Weighted clusters for the spin-1/2 XXZ model on the anisotropic triangular lattice, J = (0.5, −1), Δ = 0.5

Spins 1/2 sit on the infinite anisotropic triangular lattice. Its 2D cell has one site (A), and A(0,1) is A shifted by (0,1) cells. Each cell's three bonds form two symmetry classes:
class 1, J₁ = 0.5: A–A(0,1), A–A(1,−1) (making a connected net)
class 2, J₂ = −1: A–A(1,0) (making chains)
H = Σ J (SˣᵢSˣⱼ + SʸᵢSʸⱼ + Δ SᶻᵢSᶻⱼ) counts each bond once, with Δ = 0.5 and ħ = 1. Bound the ground-state energy per site, e.

Bounds are rounded outwards (lower ones down, upper ones up). Unless stated otherwise, gaps and percentages come from the printed numbers.

Let t₁, t₂ be the means of ⟨SˣSˣ + SʸSʸ⟩ over each class and z₁, z₂ those of ⟨SᶻSᶻ⟩ over each class. Then e = t₁ − t₂ + 0.5 z₁ − 0.5 z₂. One bond splits by its total Sᶻ, with levels −0.3125, 0.1875, 0.0625 in class 1; −0.375, 0.625, −0.125 in class 2. Term by term, e ≥ −2 × 0.3125 − 0.375 = −1.0000.

Any state bounds e from above. These repeat a unit along the given cell vectors, perhaps with commuting or disjoint gates on top, so that interval arithmetic can evaluate them on the infinite lattice.
optimized unit | repeated by | e ≤
two unentangled spins | (1,0) (1,−2) | −0.5 + 10⁻⁶
two spins with 6 commuting gates exp(−iθSᶻSᶻ), one a bond, in local axes | (1,0) (1,−2) | −0.5311
one 14-site cluster | (3,−4) (2,2) | −0.5225
one 16-site cluster joined by three 4-site gates | (4,0) (2,−4) | −0.5305

For Anderson's cluster bound, spread one cell's total couplings, 1 for t₁, −1 for t₂, 0.5 for z₁ and −0.5 for z₂, over the matching terms in a cluster, to make an operator W. Averaged over its symmetry copies, ⟨W⟩ = e in the ground state, so e ≥ λ for its lowest eigenvalue λ. The weights can be tuned, and other terms added with weights that cancel over equivalent places, since neither changes that average. These are six of 48 clusters tried with tuned weights, each the best trade-off of bound and simplicity in its size range, except V, picked as a weaker contrast:
I, A with four of its six neighbours: A, A(−1,1), A(0,1), A(−1,0), A(0,−1)
II, A with its six neighbours: A, A(1,0), A(−1,0), A(0,1), A(0,−1), A(1,−1), A(−1,1)
III, a triangle with six of its nine neighbours: A, A(1,0), A(0,1), A(1,1), A(−1,1), A(0,2), A(−1,2), A(−1,0), A(2,0)
IV, a triangle with its nine neighbours: A, A(1,0), A(0,1), A(1,−1), A(1,1), A(−1,1), A(0,−1), A(2,−1), A(−1,0), A(2,0), A(0,2), A(−1,2)
V, a class-2 bond with its eight neighbours and two further sites: A, A(1,0), A(0,1), A(1,−1), A(−1,0), A(2,0), A(−2,0), A(3,0), A(0,−1), A(1,1), A(−1,1), A(2,−1)
VI, a class-2 bond with its eight neighbours and four further sites: A, A(1,0), A(0,1), A(1,−1), A(−1,0), A(2,0), A(0,−1), A(1,1), A(−1,1), A(2,−1), A(0,2), A(1,−2), A(−1,2), A(2,−2)

The table has certified lower bounds on e, with the number of free weights in brackets. The gap is from a row's best bound to the best trial state's energy, relative to that energy's magnitude, 0.5311.
cluster | sites | bonds by class | equal weights | tuned weights | added pair terms | added four-site terms | gap | seconds
I | 5 | 5+2 | −0.6192 | −0.6081 (10) | none free | −0.6079 (16) | 14% | 0.1
II | 7 | 8+4 | −0.5932 | −0.5777 (4) | none free | −0.5777 (7) | 8.8% | 0.4
III | 9 | 10+6 | −0.5834 | −0.5691 (14) | −0.5658 (22) | not run | 6.5% | 0.8
IV | 12 | 16+8 | −0.5764 | −0.5586 (22) | −0.5579 (50) | not run | 5.0% | 4
V | 12 | 12+9 | −0.5770 | −0.5614 (10) | −0.5586 (24) | not run | 5.2% | 2
VI | 14 | 20+9 | −0.5711 | −0.5550 (14) | −0.5538 (32) | not run | 4.3% | 7
On VI, tuned weights close 40% of the gap from −0.5711 and added pair terms 3.0%.

Number the sites of VI from 1 to 14. Each row's terms share its weight evenly.
for | terms | equal weight | mean in a ground state of that W | tuned weight
t₁ | 1–3, 1–4, 2–3, 2–4 | 0.2 | −0.263 | 0.602
t₁ | 1–7, 1–9, 2–8, 2–10 | 0.2 | −0.277 | 0.413
t₁ | 3–11, 3–13, 4–12, 4–14 | 0.2 | −0.292 | 0.252
t₁ | 5–7, 5–9, 6–8, 6–10 | 0.2 | −0.297 | −0.198
t₁ | 7–12, 8–11, 9–13, 10–14 | 0.2 | −0.299 | −0.069
t₂ | 1–2 | −1/9 | 0.259 | −0.471
t₂ | 1–5, 2–6 | −2/9 | 0.279 | −0.408
t₂ | 3–8, 3–9, 4–7, 4–10 | −4/9 | 0.265 | −0.151
t₂ | 11–13, 12–14 | −2/9 | 0.314 | 0.03
z₁ | 1–3, 1–4, 2–3, 2–4 | 0.1 | −0.033 | 0.086
z₁ | 1–7, 1–9, 2–8, 2–10 | 0.1 | −0.043 | 0.117
z₁ | 3–11, 3–13, 4–12, 4–14 | 0.1 | −0.048 | 0.01
z₁ | 5–7, 5–9, 6–8, 6–10 | 0.1 | −0.063 | 0.196
z₁ | 7–12, 8–11, 9–13, 10–14 | 0.1 | −0.065 | 0.091
z₂ | 1–2 | −1/18 | −0.022 | −0.315
z₂ | 1–5, 2–6 | −1/9 | −0.032 | −0.226
z₂ | 3–8, 3–9, 4–7, 4–10 | −2/9 | −0.025 | 0.025
z₂ | 11–13, 12–14 | −1/9 | −0.071 | 0.016
Equal weights let t₂ be 0.259 on 1–2 but 0.314 on the equivalent 11–13. Tuning gives these two terms the weights −0.47 and 0.015, and both means become 0.269 in a mixture of the tuned W's lowest states. For total Sᶻ = 0, 1, 2, 3, 4, W's lowest levels are −0.5550, −0.5530, −0.5412, −0.5144, −0.4682, and no other sector goes below the least of them. With these rounded weights, interval Cholesky factorization proves W ≥ −0.5551, so e ≥ −0.5551. The table's −0.5550 comes from a separate certificate, with the weights tuned to seven decimals.

That optimum still tells apart operators that the lattice makes equivalent. Added terms equalize the sets (a) and (b) in turn, each the best of up to four tried, using three of the 18 further free weights.
set | added terms | mean just before its turn | weight
(a) | SˣSˣ + SʸSʸ on 3–12, 3–14, 4–11, 4–13 | −0.241 | 0.0234
(a) | SˣSˣ + SʸSʸ on 7–13, 8–14, 9–12, 10–11 | −0.258 | −0.0234
(b) | SˣSˣ + SʸSʸ on 1–8, 1–10, 2–7, 2–9 | −0.253 | 0.0485
(b) | SˣSˣ + SʸSʸ on 3–5, 3–6, 4–5, 4–6 | −0.254 | −0.0167
(b) | SˣSˣ + SʸSʸ on 7–14, 8–13, 9–11, 10–12 | −0.263 | −0.0318
The 18 earlier weights are now 0.6667, 0.3159, 0.2956, −0.2217, −0.0565, −0.2748, −0.5324, −0.2331, 0.0403, 0.0873, 0.1441, 0.0057, 0.204, 0.0589, −0.1156, −0.3662, −0.0408, 0.0226. With this rounding, W ≥ −0.5546, so e ≥ −0.5546, a gain of 0.0005. With unrounded weights, the two steps bring 48% and 52% of the gain. The table's −0.5538 comes from a separate certificate, with all 32 free weights tuned to seven decimals.

The best lower bound is the table's entry for VI with added pair terms, whose certificate isn't printed. So −0.5538 ≤ e ≤ −0.5311, which is 0.0311 to 0.0538 below the unentangled state's −0.5. Quantum Monte Carlo on 900 sites at temperature 1/40 gives an uncertified −0.5371 ± 0.0002, 74% of the way from the lower bound to the upper.
uncertified mean | optimum of cluster VI | best trial state | difference × coefficient in e
t₁ | −0.2788 | −0.2682 | 0.0106
t₂ | 0.2677 | 0.2573 | 0.0104
z₁ | −0.0378 | −0.0295 | 0.0042
z₂ | −0.0231 | −0.0182 | −0.0025
The last column adds up to 0.0227, which is cluster VI's gap.

Retuning cluster IV, without added terms, at other values of Δ gives these bounds, beside its uncertified means:
Δ | e ≥ | t₁ | t₂ | z₁ | z₂
−0.1 | −0.5644 | −0.26 | 0.30 | −0.02 | −0.06
0.1 | −0.5592 | −0.27 | 0.29 | −0.03 | −0.05
0.3 | −0.5570 | −0.28 | 0.28 | −0.03 | −0.04
0.7 | −0.5649 | −0.28 | 0.25 | −0.05 | −0.004
0.9 | −0.5797 | −0.27 | 0.21 | −0.08 | 0.03
1.3 | −0.6955 | −0.11 | 0.04 | −0.22 | 0.21
Used as a trial state at another Δ, the original ground state has energy e + (z₁ − z₂)(Δ − 0.5), which can't be below that row's bound. Since e ≤ −0.5311, Δ = 0.9 gives z₁ − z₂ ≥ (−0.5797 + 0.5311)/0.4 ≥ −0.122 and Δ = −0.1 gives z₁ − z₂ ≤ (−0.5644 + 0.5311)/(−0.6) ≤ 0.056.